# Onsager's bound, improved by the squares of the random-phase approximation: 5 electrons in 5 orbitals of the vinoxy radical

The vinoxy radical (C₂H₃O, SMILES [CH2]C=O, with its heavy atoms numbered from the left). Bond lengths in Å: C1–C2 1.41; C2–O 1.23. We keep 5 electrons in 5 localized ROHF/6-31G orbitals of the doublet, and freeze the other 18. Filled in the mean field: 1 = σ(C2–O), 2 = π(C2–O). Half filled: 3 = p(C1) − p(O). Empty: 4 = π*(C1–C2–O), 5 = σ*(C2–O). The exchange integrals (pq|pq) listed below are rounded up, to keep the repulsion positive.

H = Σ h_pq E_pq + ½ Σ (pq|rs) (E_pq E_rs − δ_qr E_ps), where E_pq = a†_p↑ a_q↑ + a†_p↓ a_q↓. It is defined by these rounded integrals, in units of 5 millihartree, with h_pq = h_qp and (pq|rs) = (qp|rs) = (rs|pq). Any others are zero.
h11 = −712, h22 = −497, h33 = −318, h44 = −392, h55 = −388, h15 = 42, h23 = 38, h24 = −21, h34 = 65
(11|11) = 178, (11|22) = 120, (11|33) = 63, (11|44) = 108, (11|55) = 152, (22|22) = 107, (22|33) = 62, (22|44) = 97, (22|55) = 111, (33|33) = 96, (33|44) = 71, (33|55) = 64, (44|44) = 103, (44|55) = 107, (55|55) = 141
(12|12) = 14, (13|13) = 2, (14|14) = 5, (15|15) = 36, (23|23) = 12, (24|24) = 27, (25|25) = 7, (34|34) = 15, (35|35) = 2, (45|45) = 8
(11|15) = −19, (11|23) = −18, (11|24) = 8, (11|34) = −21, (22|15) = −13, (22|23) = −15, (22|24) = 10, (22|34) = −18, (33|15) = 1, (33|23) = 9, (33|34) = 15, (44|15) = 2, (44|23) = −4, (44|24) = −6, (44|34) = −11, (55|15) = −11, (55|23) = −13, (55|24) = 3, (55|34) = −19
(12|13) = −3, (12|14) = 1, (12|25) = −1, (12|35) = 3, (12|45) = −9, (13|14) = −2, (13|25) = 2, (13|35) = −1, (13|45) = 2, (14|25) = −5, (14|35) = 1, (14|45) = 1, (15|23) = 12, (15|24) = −23, (15|34) = 6, (23|24) = −13, (23|34) = 10, (24|34) = −4, (25|35) = −1, (25|45) = −1, (35|45) = −2

Proved bounds are rounded outwards, the gaps between them come from the printed numbers, and a number after “at most” is rounded up. Means, estimates and other approximate numbers below are rounded one at a time, so a list of them can miss its exact total in the last digit, and one that shows as zero may just be small. The bounds and gains that are used to compare choices come from unrounded coefficients, so a proof with rounded ones can differ from them. Choices that are combined are tuned again together, so their gains do not simply add.

The aim is to bound the lowest energy E of 5 electrons from below, by writing H as nonnegative operators plus a one-electron operator. Write E12 for E_pq with p = 1 and q = 2, n1 = E11, T12 = E12 + E21 and |A|² = A†A.

## The repulsion as a sum of squares

Measure the densities from their mean-field values: δn1 = n1 − 2, δn2 = n2 − 2, δn3 = n3 − 1, δn4 = n4 and δn5 = n5. Let X_pq be δn_p for p = q and T_pq for p < q, and W = ½ Σ (pq|rs) X_pq X_rs, summed over p ≤ q and r ≤ s. Then H − W = Σ h_pq E_pq + J − S. Here J is the mean field's Hartree potential less its Hartree energy, and S = ½ Σ (pr|rq) E_pq is the self-interaction:
J = −1348 + 659 n1 + 516 n2 + 346 n3 + 481 n4 + 590 n5 − 63 T15 − 57 T23 + 36 T24 − 63 T34
S = 117.5 n1 + 83.5 n2 + 63.5 n3 + 79 n4 + 97 n5 − 15.5 T15 − 7 T23 + 7 T24 − 6.5 T34

Completing the square in each X in turn (a Cholesky factorization) writes W as a sum of squares of Hermitian operators, whose weights are all positive: δn1 89, δn2 13, δn3 30, δn4 5.7, δn5 2.5, T12 7.0, T13 0.68, T14 1.3, T15 10, T23 0.99, T24 1.2, T25 1.0, T34 0.39, T35 0.61, T45 0.49. Dropping W, as Onsager did, leaves
H ≥ −1348 − 170.5 n1 − 64.5 n2 − 35.5 n3 + 10 n4 + 105 n5 − 5.5 T15 − 12 T23 + 8 T24 + 8.5 T34
A one-electron operator is least when the lowest eigenvectors of its matrix are filled with two electrons each. Its eigenvalues, rounded down, are −170.61, −70.19, −31.81, 11.98 and 105.1, so E ≥ −1348 − 2·170.61 − 2·70.19 − 31.81 = −1861.41. Here and below, weights and slacks are shown rounded, but the weights' signs and the bounds on the eigenvalues were checked in exact arithmetic.

## A trial state

H is small enough to diagonalize numerically, so we use the ground state and its energy to choose a short trial state, allowing up to seven configurations and 26 determinants in all. For an upper bound, mix these configurations, where |2↑↓↑0⟩ means a†_1↑ a†_1↓ a†_2↑ a†_3↓ a†_4↑ acting on the vacuum, and so on:
φ1 = |22↑00⟩
φ2 = |20↑20⟩
φ3 = |↑↑↑↓↓⟩ − 2|↑↓↑↑↓⟩ + |↑↓↑↓↑⟩ + |↓↑↑↑↓⟩ − 2|↓↑↑↓↑⟩ + |↓↓↑↑↑⟩
φ4 = |2↑↑↓0⟩ − 2|2↑↓↑0⟩ + |2↓↑↑0⟩
φ5 = |02↑02⟩
φ6 = |202↑0⟩
φ7 = |2↑200⟩
The determinant |22↑00⟩ has the energy −2·712 − 2·497 − 318 + 178 + 107 + 4·120 + 2·63 + 2·62 − 2·14 − 2 − 12 = −1763. By the Slater–Condon rules, the lower triangle of ⟨φi|H + 1763|φj⟩ is
φ1: 0
φ2: 27, 191
φ3: −138, −84, 5112
φ4: −30, 30, −3, 525
φ5: 36, 0, −84, 0, 591
φ6: 13, −29, −27, −42, 0, 171
φ7: 1, 4, −18, 105, 0, −16, 66
Take ψ = 200 φ1 − 29 φ2 + 4 φ3 + 14 φ4 − 11 φ5 − 17 φ6 − 23 φ7. Then ⟨ψ|H + 1763|ψ⟩ = −531063 and ⟨ψ|ψ⟩ = 43148, so E ≤ −1763 − 531063/43148 ≤ −1775.30.

## Where the slack is

Dropping W treats every X as if it could stay at zero. But in |22↑00⟩ a transition density T_ia, from an orbital i to an emptier orbital a, has ⟨T_ia²⟩ = n_i − n_a, so the loss should be near ½ Σ (n_i − n_a)(ia|ia) = 0.5·2 + 5 + 36 + 0.5·12 + 27 + 7 + 0.5·15 + 0.5·2 = 90.5. The bounds are in fact about 86.11 apart, of which ⟨W⟩ in ψ is 72.49, and 13.61 is the one-electron operator's mean in ψ above its minimum. Rounding accounts for the remaining 0.01.

## Squares that nearly vanish on the ground state

The de-excitation E_ia gives zero on the mean-field state, so a square built around it wastes little. With a little T_ia added, w E_ia + c T_ia = (w + c) E_ia + c E_ai has the form of an annihilation operator of the random-phase approximation. For any C = Σ c_pq X_pq and w > 0,
|w E_ia + C|²/w = w E_ai E_ia + ½ (T_ia C + C T_ia) + C²/w + ½ [E_ai − E_ia, C].
The two middle terms come out of W. The commutator is a one-electron operator, by [E_pq, E_rs] = δ_qr E_ps − δ_ps E_rq. The first term has to be paid for by the gap between the two orbitals' levels, which are the coefficients of n_i and n_a in the bound on H above. The operator E_ai E_ia is at most 2, and vanishes if a is empty or i is full, so for any split w = u + v with u, v ≥ 0,
2u (2 − n_i) + 2v n_a − w E_ai E_ia ≥ 0.
Subtracting this from H raises level i by 2u and lowers level a by 2v. For an estimate take C = c T_ia alone. It uses up the term ½ K T_ia² of W, where K = (ia|ia), when c + c²/w = K/2, and its commutator c (n_a − n_i) then gains c for each electron that i has more than a. The levels meet when 2w + 2c reaches their gap Δ, which gives c = KΔ/(2K + 2Δ).

| excitation i → a | K | Δ | c | w | estimated gain |
| --- | --- | --- | --- | --- | --- |
| 1 → 3 | 2 | 135 | 1.0 | 66.5 | 1.0 |
| 1 → 4 | 5 | 180.5 | 2.43 | 87.8 | 4.9 |
| 1 → 5 | 36 | 275.5 | 15.92 | 121.8 | 31.8 |
| 2 → 3 | 12 | 29 | 4.2 | 10.3 | 4.2 |
| 2 → 4 | 27 | 74.5 | 9.91 | 27.3 | 19.8 |
| 2 → 5 | 7 | 169.5 | 3.36 | 81.4 | 6.7 |
| 3 → 4 | 15 | 45.5 | 5.64 | 17.1 | 5.6 |
| 3 → 5 | 2 | 140.5 | 1.0 | 69.3 | 1.0 |

Excitations that share an orbital have to share its distance from the Fermi level, so begin with the best set that share none, leaving out any that gains under a tenth as much as the largest. That is 1 → 5 and 2 → 4, for an estimated gain of 51.6. Once T_ia² is used up, W can stay positive only if its other terms with T_ia go too. So each further X_pq enters C with about (ia|pq)/(1 + 2c/w), less whatever any other squares already take of that coupling. Since all the levels have to fit around one Fermi level, we take w and its split into u and v from a numerical optimization of every coefficient, and then tune them to suit this rule for C.

For 1 → 5 take u = 56 and v = 53:
224 − 112 n1 + 106 n5 − 109 E51E15 ≥ 0
|109 E15 + C15|²/109 ≥ 0, with C15 = 15.59 T15 − 14.4 δn1 − 9.5 δn2 + 0.8 δn3 + 1.1 δn4 − 8.5 δn5 + 8.4 T23 − 15.58 T24 + 4.4 T34
½ [E51 − E15, C15] = −15.59 n1 + 15.59 n5 − 2.95 T15

For 2 → 4 take u = 0 and v = 8.1:
16.2 n4 − 8.1 E42E24 ≥ 0
|8.1 E24 + C24|²/8.1 ≥ 0, with C24 = 6.32 T24 + 1.5 δn1 + 2.8 δn2 + 0.1 δn3 − 2.2 δn4 + 0.2 δn5 − 1.16 T15 − 4.1 T23 − 1.1 T34
½ [E42 − E24, C24] = −6.32 n2 + 6.32 n4 + 0.55 T23 + 2.5 T24 − 2.05 T34

Subtract all these nonnegative operators from H. An exact Cholesky factorization confirms that what remains of W is still a sum of squares. Its terms in the T_ia² are roughly
1.0 T13² + 2.5 T14² + 0.014 T15² + 3.3 T23² + 0.022 T24² + 3.5 T25² + 7.2 T34² + 1.0 T35²
Dropping it leaves
H ≥ −1572 − 42.91 n1 − 58.18 n2 − 35.5 n3 − 12.52 n4 − 16.59 n5 − 2.55 T15 − 12.55 T23 + 5.5 T24 + 10.55 T34
Its eigenvalues, rounded down, are −65.45, −43.16, −32.36, −16.35 and −8.41, so E ≥ −1572 − 2·65.45 − 2·43.16 − 32.36 = −1821.58.

The lower bound is at most 46.28 below the upper bound. Evaluating each nonnegative part in ψ shows where that slack lies.

| part | slack |
| --- | --- |
| the bound on E51E15 | 0.85 |
| the square for 1 → 5 | 2.61 |
| the bound on E42E24 | 0.83 |
| the square for 2 → 4 | 5.15 |
| what remains of W | 24.40 |
| the one-electron part | 12.42 |
| rounding of the total and of the rows above | 0.02 |

## What to add next

- A square for another excitation takes its exchange integral out of W, but competes for the same gaps.
- The bound on E_ai E_ia is loose when both electrons have moved from i to a. Squares of pair operators can put that slack to use. A plain square leaves a loss of K − 2c = K²/(K + Δ), which is roughly twice the pair's true correlation energy, so they should win back about half of that.
- Any sum q of the δn is an integer, so q(q + 1) ≥ 0 and q(q − 1) ≥ 0. Subtracting a multiple of the first spends some of W to lower those orbitals' levels, and of the second to raise them, which can leave more room for u and v.
- A leftover term in T_ia lets the one-electron part mix i and a without paying any repulsion. Centring the squares on another density adds that density's potential, which can cancel the term.

With every coefficient optimized numerically, the inequalities used so far would give about −1820.74. The table has a selection of candidates. Of the other excitations, we try only the five with the largest estimated gains. The last column is how much each candidate would add to that, optimized in the same way (computed, not proved).

| candidate | evidence | gain |
| --- | --- | --- |
| a square for 1 → 4 | what remains of W's T14² term is 4.8 in ψ, and level 4 is now 30.4 above level 1 | 3.10 |
| a square for 2 → 3 | what remains of W's T23² term is 3.5 in ψ, and level 3 is now 22.7 above level 2 | 2.18 |
| a square for 2 → 5 | what remains of W's T25² term is 6.6 in ψ, and level 5 is now 41.6 above level 2 | 4.58 |
| a square for 3 → 4 | what remains of W's T34² term is 7.7 in ψ, and level 4 is now 23.0 above level 3 | 6.76 |
| a square for 3 → 5 | what remains of W's T35² term is 1.0 in ψ, and level 5 is now 18.9 above level 3 | 1.95 |
| pair squares for 1 → 5 | ½ K²/(K + Δ) ≈ 2.08 | 1.90 |
| pair squares for 2 → 4 | ½ K²/(K + Δ) ≈ 3.59 | 1.92 |
| a downward shift of levels 1 and 5 | now at −42.9 and −16.6 | 0.00 |
| an upward shift of levels 1 and 5 | now at −42.9 and −16.6 | 0.00 |
| a downward shift of level 3 | now at −35.5 | 0.00 |
| an upward shift of level 3 | now at −35.5 | 0.05 |
| new centres | T23 has the coefficient −12.6, and level 3 is now 22.7 above level 2 | 4.16 |

Go through the best candidates in order of gain, keeping each that still adds enough to those already kept, up to three now and two more in a second and last round. What counts as enough is set afresh in each round, from its best gain and the distance to the upper bound. Take a square for 3 → 4, a square for 2 → 5 and new centres, for a bound of about −1805.64.

After that the others would add: a square for 1 → 4, 2.39; a square for 2 → 3, 4.83; a square for 3 → 5, 1.17; pair squares for 1 → 5, 1.86; pair squares for 2 → 4, 1.46; a downward shift of levels 1 and 5, 0.00; an upward shift of levels 1 and 5, 0.00; a downward shift of level 3, 0.00; an upward shift of level 3, 0.00.

Take a square for 2 → 3 as well, for a bound of about −1800.81.

## The improved proof

Start again from Onsager's form of H, with new weights and with operators D in place of the C. The weights are found as before, and the D follow the same rule as the C. With that rule and the rounding, the proof can fall short of the optimized bound.

For 1 → 5 take u = 61.1 and v = 45.5:
244.4 − 122.2 n1 + 91 n5 − 106.6 E51E15 ≥ 0
|106.6 E15 + D15|²/106.6 ≥ 0, with D15 = 15.56 T15 − 14 δn1 − 9.1 δn2 + 0.5 δn3 + 1.3 δn4 − 8.1 δn5 + 8.15 T23 − 15.57 T24 + 4.12 T34
½ [E51 − E15, D15] = −15.56 n1 + 15.56 n5 − 2.95 T15

For 2 → 4 take u = 0 and v = 7:
14 n4 − 7 E42E24 ≥ 0
|7 E24 + D24|²/7 ≥ 0, with D24 = 5.89 T24 + 0.2 δn1 + 1.8 δn2 + 0.8 δn3 − 2.5 δn4 − 0.7 δn5 − 1.02 T15 − 2.83 T23 − 0.46 T34
½ [E42 − E24, D24] = −5.89 n2 + 5.89 n4 + 0.23 T23 + 2.15 T24 − 1.415 T34

For 3 → 4 take u = 0 and v = 9.3:
18.6 n4 − 9.3 E43E34 ≥ 0
|9.3 E34 + D34|²/9.3 ≥ 0, with D34 = 4.47 T34 − 8.2 δn1 − 7.3 δn2 + 6.6 δn3 − 5.2 δn4 − 8 δn5 + 0.18 T15 + 2.59 T23 − 0.3 T24
½ [E43 − E34, D34] = −4.47 n3 + 4.47 n4 + 0.15 T23 + 1.295 T24 + 5.9 T34

For 2 → 5 take u = 0 and v = 15.1:
30.2 n5 − 15.1 E52E25 ≥ 0
|15.1 E25 + D25|²/15.1 ≥ 0, with D25 = 2.92 T25 − 0.7 T12 + 1.4 T13 − 3.6 T14 − 0.7 T35 − 0.7 T45
½ [E52 − E25, D25] = −2.92 n2 + 2.92 n5 − 0.35 T15 + 0.35 T23 + 0.35 T24

For 2 → 3 take u = 8.7 and v = 0:
34.8 − 17.4 n2 − 8.7 E32E23 ≥ 0
|8.7 E23 + D23|²/8.7 ≥ 0, with D23 = 2.67 T23 − 6.9 δn1 − 5 δn2 + 3.6 δn3 − 2.1 δn4 − 4.9 δn5 + 0.33 T15 − 1.76 T24 + 2.42 T34
½ [E32 − E23, D23] = −2.67 n2 + 2.67 n3 − 4.3 T23 − 1.21 T24 − 0.88 T34

To recentre, replace each X by X − x in the D and in what remains of W, and each E_ia in its square by E_ia − x_ia/2. These squares stay nonnegative, and the commutators don't change. The x are tuned numerically along with the weights, and x_ia tends to have the opposite sign to the leftover coefficient of T_ia:
−0.02 for δn1, −0.18 for δn2, 0.04 for δn3, 0.16 for δn4, 0.02 for δn5, −0.04 for T15, 0.66 for T23, 0.06 for T24, −0.58 for T34
The old squares minus the new ones is linear in the X, and joins the one-electron part. It is Σ (pq|rs) x_pq (X_rs − ½ x_rs) + ½ Σ w x_ia (T_ia − ½ x_ia). That comes to
−3.3301 − 0.78 n1 + 0.22 n2 + 1.26 n3 + 5.14 n4 + 2.54 n5 + 2.348 T15 + 6.251 T23 − 6.37 T24 − 3.157 T34

Subtract all these nonnegative operators from H. An exact Cholesky factorization confirms that what remains of W is still a sum of squares. Its terms in the T_ia² are roughly
0.87 T13² + 1.6 T14² + 0.0041 T15² + 0.022 T23² + 0.014 T24² + 0.015 T25² + 0.019 T34² + 0.97 T35²
Dropping it leaves
H ≥ −1630.5301 − 33.52 n1 − 35.4 n2 − 32.44 n3 − 27.82 n4 − 32.14 n5 + 0.148 T15 − 2.179 T23 − 0.955 T24 + 1.738 T34
Its eigenvalues, rounded down, are −36.56, −33.54, −32.19, −32.13 and −26.92, so E ≥ −1630.5301 − 2·36.56 − 2·33.54 − 32.19 = −1802.9201.

The lower bound is at most 27.63 below the upper bound. Evaluating each nonnegative part in ψ shows where that slack lies.

| part | slack |
| --- | --- |
| the bound on E51E15 | 0.84 |
| the square for 1 → 5 | 2.63 |
| the bound on E42E24 | 0.72 |
| the square for 2 → 4 | 4.78 |
| the bound on E43E34 | 0.86 |
| the square for 3 → 4 | 2.97 |
| the bound on E52E25 | 0.30 |
| the square for 2 → 5 | 2.83 |
| the bound on E32E23 | 0.91 |
| the square for 2 → 3 | 1.85 |
| what remains of W | 6.84 |
| the one-electron part | 2.10 |

## Result

So, rounding outwards, −1802.93 ≤ E ≤ −1775.30 is proved for this Hamiltonian. The window is 27.63 wide (about 138 millihartree), against the 12.3 by which the upper bound lies below the mean-field determinant. Diagonalizing in floating point gives E ≈ −1776.67, which isn't part of the proof.